Borromean windows of AABB and its parts, in soft-core wells

Particles move in the three-dimensional continuum at zero total momentum, with H = Σkᵢpᵢ² + gΣxᵢⱼ v(rᵢⱼ), p = −i∇ and v(r) = 4 exp(−(r/0.3)²) − exp(−r²). Here k = ħ²/2m is 1 for A and 1/10 for B, and x is 1.8 for AA, 1 for AB and 0 for BB. Like particles are bosons. For AAB, ABB and AABB, numbered as written, bound the critical g above which H has negative spectrum. Which can be bound while none of their parts is?

Bounds are rounded outwards (lower ones down, upper ones up), which can only narrow a proved window. The table's ratios come from the printed bounds, and are also rounded outwards.

Counting nodes at zero energy shows that p² + gv first binds at g₀ ∈ [3.2572, 3.2573]. So a pair binds at g₀(kᵢ + kⱼ)/x, which is in [3.619, 3.620] for AA and [3.582, 3.584] for AB.
If the kinetic energy T is at least Σaᵢⱼpᵢⱼ², with each pᵢⱼ conjugate to rᵢⱼ, then H ≥ 0 for g ≤ g₀ min(a/x). The naive shares (kᵢ + kⱼ)/(number of bodies − 1) drop each pair's overall motion, and Hall and Post's (kᵢ + kⱼ)(mᵢ + mⱼ)/Σm do not. Better still, take a simplex with squared edges Dᵢⱼ, put (Dⱼₗ − Dᵢₗ)/2Dᵢⱼ of each spectator's pₗ into pᵢⱼ, match T whenever pᵢ = −pⱼ and the rest vanish, and tune D until a is nearly proportional to x. Shares and their equations are exact rationals, used unrounded, and decimals of a/x are rounded down. In the other direction, a trial state has negative energy above g = ⟨T⟩/⟨−Σxv⟩.

AAB. For AA and AB, the naive a/x = (5/9, 11/20) gives 1.791, and Hall and Post's (5/27, 1.008) gives only 0.603. Edges D₁₂ = 24 and D₁₃ = 17 give p₁₂ = (p₁ − p₂)/2 and p₁₃ = (p₁ − p₃)/2 − (7/34)p₂. Matching needs
a₁₂ + (288/289) a₁₃ = 2
(1/4) a₁₂ + (314/289) a₁₃ = 11/10
so T = (778/605) p₁₂² + (867/1210) (p₁₃² + p₂₃²). Now a/x ≥ (0.7144, 0.7165), and nothing binds up to 2.326.

ABB. For AB, the naive a/x = 11/20 gives 1.791, and Hall and Post's 0.5761 gives 1.876. Edges D₁₂ = 14 and D₂₃ = 10 give p₁₂ = (p₁ − p₂)/2 − (1/7)p₃ and p₂₃ = (p₂ − p₃)/2. Matching needs
1.4133 a₁₂ + (1/4) a₂₃ ≈ 1.1
(25/98) a₁₂ + a₂₃ = 0.2
so T ≈ 0.7781 (p₁₂² + p₁₃²) + 0.001512 p₂₃². Now a/x ≥ 0.7780, and nothing binds up to 2.534.

AABB. For AA and AB, the naive a/x = (10/27, 11/30) gives 1.194, and Hall and Post's (0.1010, 11/20) gives only 0.328. Edges D₁₂ = 73, D₁₃ = 53 and D₃₄ = 32 give p₁₂ = (p₁ − p₂)/2, p₁₃ = (p₁ − p₃)/2 − (10/53)p₂ − (21/106)p₄ and p₃₄ = (p₃ − p₄)/2. Matching needs
a₁₂ + 1.8971 a₁₃ ≈ 2
(1/4) a₁₂ + 1.5844 a₁₃ + (1/4) a₃₄ ≈ 1.1
0.3645 a₁₃ + a₃₄ ≈ 0.2
so T ≈ 0.9760 p₁₂² + 0.5398 (p₁₃² + p₁₄² + p₂₃² + p₂₄²) + 0.003232 p₃₄². Now a/x ≥ (0.5422, 0.5397), and nothing binds up to 1.757.

Sums of correlated Gaussians (their number and time in brackets) give upper bounds. The last column is the critical g relative to the g at which one of the cluster's pairs first binds, so it is at most 1.
cluster | critical g ≥ | ≤, small basis | ≤, large basis | ratio
AAB | 2.326 | 2.820 (8, 0.1 s) | 2.789 (32, 1.1 s) | [0.648, 0.779]
ABB | 2.534 | 3.006 (8, 0.2 s) | 2.995 (32, 1.1 s) | [0.707, 0.837]
AABB | 1.757 | 2.232 (10, 0.6 s) | 2.222 (48, 9.6 s) | [0.490, 0.621]
AAB is bound with no bound part for 2.789 < g ≤ 3.582. ABB is bound with no bound part for 2.995 < g ≤ 3.582. AABB is bound with no bound part for 2.222 < g ≤ 2.326.